Two electrons in a prolate quantum dot

Two electrons in a trap with frequencies 1.8, 1.8 and 1 have the relative Hamiltonian H = p² + ¼[3.24(x² + y²) + z²] + λ/r on ℝ³, in oscillator units, with λ = 9. E₁ ≤ E₂ ≤ … are its singlet levels that are odd in z, with angular momentum 1 about that axis.

Bounds, including ρ, are rounded outwards (lower ones down, upper ones up). Gaps come from the printed numbers.

At λ = 0, the levels (i + ½) + 1.8(j + 1), with i odd and j = 1, 3, …, begin with 5.1 at (1, 1), 7.1 at (3, 1), 8.7 at (1, 3), 9.1 at (5, 1), 10.7 at (3, 3), 11.1 at (7, 1), 12.3 at (1, 5) and 12.7 at (5, 3). The tangent 9/r ≥ 13.5/2.9 − 4.5r²/2.9³ takes 0.73804 off each squared trap frequency, leaving modes 0.5118 and 1.5818. So E₁ ≥ 8.586 from 4.6552 + 1.5 × 0.5118 + 2 × 1.5818 and E₂ ≥ 9.610 from 4.6552 + 3.5 × 0.5118 + 2 × 1.5818.

Trial functions are rᵏ Y(l, m = 1) exp(−0.325r²), with θ the angle from the z axis and |l| ≤ k ≤ D. H sends rᵏ to [l(l + 1) − k(k + 1)]rᵏ⁻² + λrᵏ⁻¹ + (1.3k + 1.95)rᵏ + (0.3875 − 0.56 cos²θ)rᵏ⁺², and between l = 2, 4 and 6, cos²θ has diagonal 3/7, 37/77, 27/55 and couplings √(8/147) and √(280/4719).

Levels rise with λ, and if Eₙ₊₁ ≥ ρ, a state with mean η < ρ and variance σ² proves Eₙ ≥ η − σ²/(ρ − η). So start from E₈ ≥ 12.7, and raise λ while the Ritz value of E₇ (D = 28) stays under that.
λ | Ritz values just below η | η − σ²/(ρ − η) | from here on
0.75 | 9.02, 9.37, 10.97, 11.34 | 12.5904 − (7.0×10⁻¹³)/(12.7 − 12.5904) | E₇ ≥ 12.59
4.25 | 8.76, 10.40, 10.62, 12.16 | 12.4778 − (3.3×10⁻¹⁰)/(12.59 − 12.4778) | E₆ ≥ 12.477
5 | 7.38, 9.04, 10.67, 10.89 | 12.4017 − (2.5×10⁻¹¹)/(12.477 − 12.4017) | E₅ ≥ 12.401
9 | 8.96, 10.48, 12.01 | 12.3387 − (1.4×10⁻¹¹)/(12.401 − 12.3387) | E₄ ≥ 12.338

At λ = 9, take ρ = 12.338. On the lowest three Ritz vectors, each negative eigenvalue μ of H − ρ against (H − ρ)² gives one of Lehmann's lower bounds ρ + 1/μ, from E₃ down. E₁'s gap is relative to its Coulomb shift 3.86.
D | functions | E₃ | E₂ | E₁ | σ² for E₁ | gap | time
4 | 4 | [9.77, 12.81] | [8.72, 11.40] | ≤ 9.091 | 0.40 | – | 8 ms
6 | 9 | [10.32, 12.30] | [8.94, 10.69] | [−1.73, 8.98] | 0.086 | 277% | 9 ms
8 | 16 | [10.80, 12.13] | [10.21, 10.52] | [8.9569, 8.9618] | 0.012 | 0.13% | 10 ms
12 | 36 | [11.923, 12.018] | [10.4759, 10.4778] | [8.960223, 8.960246] | 7.3×10⁻⁵ | 0.00060% | 20 ms
16 | 64 | [12.0131, 12.0142] | [10.4774669, 10.4774759] | [8.960240233, 8.960240299] | 2.2×10⁻⁷ | 1.7×10⁻⁶% | 40 ms
For E₁ alone, ρ = 9.610 would have served too. E₁'s trial state has weights 0.7417, 0.2278, 0.0281, 0.0022, 0.0001 in l = 2, 4, 6, 8, 10, and under 0.0001 in each other l.